Spectral gap of a quantum graph with twelve vertices and 20 wires

The wires are AB, AE, AI, AJ, BC, BD, BE, CD, CE, DF, EG, FG, FH, GH, GJ, HI, HJ, HK, IK, KL of length 1. The Hamiltonian is −d²/dx², with ψ continuous and outgoing slopes that add up to zero at each vertex, so λ₁ = 0. Bound the gap λ₂. How far does it fall when a wire is cut at its midpoint?

Bounds are rounded outwards (lower ones down, upper ones up). Percentages and ratios come from the printed bounds.

Cutting KL disconnects the graph, so rearrangement compares it only with an interval of the same length 20 (Nicaise): λ₂ ≥ π²/400 ≥ 0.0246.

From above, take ψ linear on each wire, with A = −1, B = −6, C = −7, D = −6, E = −4, F = −1, G = 0, H = 4, I = 5, J = 1, K = 9, L = 12.

wire | ℓ | ∫ψ′² | ∫ψ | ∫ψ²
AB | 1 | 25 | −7/2 | 43/3
AE | 1 | 9 | −5/2 | 7
AI | 1 | 36 | 2 | 7
AJ | 1 | 4 | 0 | 1/3
BC | 1 | 1 | −13/2 | 127/3
BD | 1 | 0 | −6 | 36
BE | 1 | 4 | −5 | 76/3
CD | 1 | 1 | −13/2 | 127/3
CE | 1 | 9 | −11/2 | 31
DF | 1 | 25 | −7/2 | 43/3
EG | 1 | 16 | −2 | 16/3
FG | 1 | 1 | −1/2 | 1/3
FH | 1 | 25 | 3/2 | 13/3
GH | 1 | 16 | 2 | 16/3
GJ | 1 | 1 | 1/2 | 1/3
HI | 1 | 1 | 9/2 | 61/3
HJ | 1 | 9 | 5/2 | 7
HK | 1 | 25 | 13/2 | 133/3
IK | 1 | 16 | 7 | 151/3
KL | 1 | 9 | 21/2 | 111
all | 20 | 233 | −9/2 | 1406/3

With its mean removed, λ₂ ≤ 233/(1406/3 − (−9/2)²/20) = 55920/112237 ≤ 0.4983.

On all such functions, ∫ψ′² − 0.48∫ψ² has the diagonal (3.36, 3.36, 2.52, 2.52, 3.36, 2.52, 3.36, 4.2, 2.52, 2.52, 2.52, 0.84) and the off-diagonals −1.08 for ℓ = 1. Of its pivots 3.36, 3.01, 2.13, 1.12, −1.15, 3.56, 4.34, 3.66, 2.28, 2.28, 1.47, 0.045, one is negative, so these functions' gap exceeds 0.48. The rest of a general ψ vanishes at the vertices, adds its energy without a cross term, and costs at least π². By Cauchy–Schwarz, 1/λ₂ ≤ 1/0.48 + 1/π², so λ₂ ≥ 0.4577. Dividing the wires into equal elements, the same two arguments give:

length | nodes | lower | upper | width/upper | time
1 | 12 | 0.471 | 0.495 | 4.8% | 1 ms
1/2 | 32 | 0.4744 | 0.4803 | 1.2% | 2 ms
1/4 | 72 | 0.4752 | 0.4767 | 0.31% | 4 ms
1/8 | 152 | 0.47544 | 0.47581 | 0.078% | 10 ms

On a wire of length ℓ, a solution of energy k² is fixed by its end values, which allows an exact count. The number of levels below k² is Σ⌊kℓ/π⌋ plus the number of negative Gaussian pivots of the vertex matrix with diagonal Σ cot kℓ and off-diagonals −1/sin kℓ.

Here every kℓ is below π, so only the pivots count.

k | pivots, A to L | count
0.68957 | 4.85, 4.34, 3.07, 1.58, −2.00, 4.88, 6.07, 5.20, 3.26, 3.19, 2.04, 1.5×10⁻⁶ | 1
0.68958 | 4.85, 4.34, 3.07, 1.58, −2.00, 4.88, 6.07, 5.20, 3.26, 3.19, 2.04, −6.8×10⁻⁵ | 2

The count alone gives 0.475506 ≤ λ₂ ≤ 0.475521, and its lower bound is 19 times the first one.

A cut only removes a constraint, so it cannot raise λ₂. The same count is repeated for each wire that lies on a loop.

cut | trial ψ at its vertices | new λ₂ ≥ | new λ₂ ≤ | change of midpoint
AI | −1, 5 | 0.30440 | 0.30441 | −36%
AB | −1, −6 | 0.37822 | 0.37823 | −20%
DF | −6, −1 | 0.32058 | 0.32059 | −33%
FH | −1, 4 | 0.37738 | 0.37739 | −21%
HK | 4, 9 | 0.31110 | 0.31111 | −35%
EG | −4, 0 | 0.36804 | 0.36805 | −23%
GH | 0, 4 | 0.41737 | 0.41738 | −12%
IK | 5, 9 | 0.36879 | 0.36880 | −22%
AE | −1, −4 | 0.42757 | 0.42758 | −10%
CE | −7, −4 | 0.44057 | 0.44058 | −7.3%
HJ | 4, 1 | 0.43844 | 0.43845 | −7.8%
AJ | −1, 1 | 0.43297 | 0.43298 | −8.9%
BE | −6, −4 | 0.46607 | 0.46608 | −2.0%
BC | −6, −7 | 0.47030 | 0.47031 | −1.1%
CD | −7, −6 | 0.46677 | 0.46678 | −1.8%
FG | −1, 0 | 0.47164 | 0.47165 | −0.81%
GJ | 0, 1 | 0.46736 | 0.46737 | −1.7%
HI | 4, 5 | 0.46552 | 0.46553 | −2.1%
BD | −6, −6 | 0.47542 | 0.47543 | −0.02%

Among these, the largest fall is 36%, for AI.